Three spinless fermions in a double well, in one dimension

Three spinless fermions (ħ = m = 1) move in the continuum on the whole line, in the potential v(x) = −6/cosh²(x + 1) − 6/cosh²(x − 1). They have the Rydberg-dressed repulsion w(r) = 0.5/[1 + (r/2)⁶]. E is the lowest level, and E′ the second level.

Bounds, including those on v and orbital energies, are rounded outwards (lower ones down, upper ones up). Gaps come from the printed numbers.

Cutting the line at ±15 with Neumann conditions can only lower E, and v ≥ −0.001 outside. With one, two or three particles out there, their repulsion dropped and the rest bounded as below, the energy is at least −9.992 − 0.001 = −9.993, −5.486 − 2 × 0.001 = −5.488 or −3 × 0.001 = −0.003. So a lower bound for |x| < 15 holds on the whole line, up to −9.993.

Inside the cuts, orbitals 1 to 5 have energies of at least −5.486, −4.833, −3.092, −1.751, −0.600. Dropping w gives E ≥ −5.486 − 4.833 − 3.092 = −13.411.

A preliminary trial state gives E ≤ −12.38. Bazley's inequality w ≥ P[P(w + c)⁻¹P]⁻¹P − c holds for any projection P and shift c > 0. If P keeps the orbital products with energy under the cutoff −12.38 + 3c, all others stay at or above −12.38, and a finite matrix gives the bound. Projected singly, the pairs in the orbitals (1,2,3), even or odd under exchange, would trade means for harmonic means:
pair | number | ⟨w⟩ | 1/⟨1/(w + 0.3)⟩ − 0.3
(1,2) odd | 1 | 0.411 − 0.076 ≈ 0.335 | 0.294
(1,3) odd | 1 | 0.392 + 0.007 ≈ 0.399 | 0.365
(2,3) odd | 1 | 0.366 − 0.054 ≈ 0.312 | 0.238
First order is about −13.411 + 0.335 + 0.399 + 0.312 ≈ −12.365. The cutoff −11.48 keeps two states and gives −12.469. The best trial state's main configurations in the first eight orbitals have these uncertified weights.
orbitals | energy | in that matrix's lowest state | in the best trial state
(1,2,3) | −5.486 − 4.833 − 3.092 = −13.411 | 1.0000 | 0.9939
(1,3,4) | −5.486 − 3.092 − 1.751 = −10.329 | left out | 0.0033
(1,2,5) | −5.486 − 4.833 − 0.600 = −10.919 | left out | 0.0026
all others | – | under 0.0005 | 0.0002

Rayleigh–Ritz with walls at ±15 gives upper bounds, and gaps are relative to w's effect, 1.03.
c | cutoff | Neumann states | lower | upper | gap | time
0.3 | −11.48 | 2 | −12.47 | −12.36 | 11% | 50 ms
0.7 | −10.28 | 7 | −12.3863 | −12.3806 | 0.55% | 50 ms
1 | −9.38 | 17 | −12.3845 | −12.3810 | 0.34% | 90 ms
2 | −6.38 | 83 | −12.3825 | −12.3813 | 0.12% | 0.11 s
3 | −3.38 | 402 | −12.38183 | −12.38143 | 0.039% | 0.24 s
With fewer states, Neumann cuts at ±2 give −12.992 inside and −12.814 outside, and walls there give −11.612. Neumann cuts at ±3 give −12.397 inside and −10.425 outside, and walls there give −12.366. Altogether −12.38183 ≤ E ≤ −12.38143.

The same method encloses the other states.
state | bound without w (inside the cuts) | main orbitals and weight | lower | upper | minus E
second level | −12.070 | (1,2,4), 99% | −11.10538 | −11.10499 | [1.27605, 1.27684]
third level | −10.919 | (1,2,5), 89% | −10.13318 | −10.13284 | [2.24825, 2.24899]

Other repulsions give:
w | E | E′ − E
0.05/[1 + (r/2)⁶] | [−13.30549, −13.30547] | [1.33558, 1.33562]
0.125/[1 + (r/2)⁶] | [−13.14958, −13.14953] | [1.32668, 1.32677]
0.25/[1 + (r/2)⁶] | [−12.89146, −12.89133] | [1.31097, 1.31123]
0.75/[1 + (r/2)⁶] | [−11.88126, −11.88054] | [1.23464, 1.23756]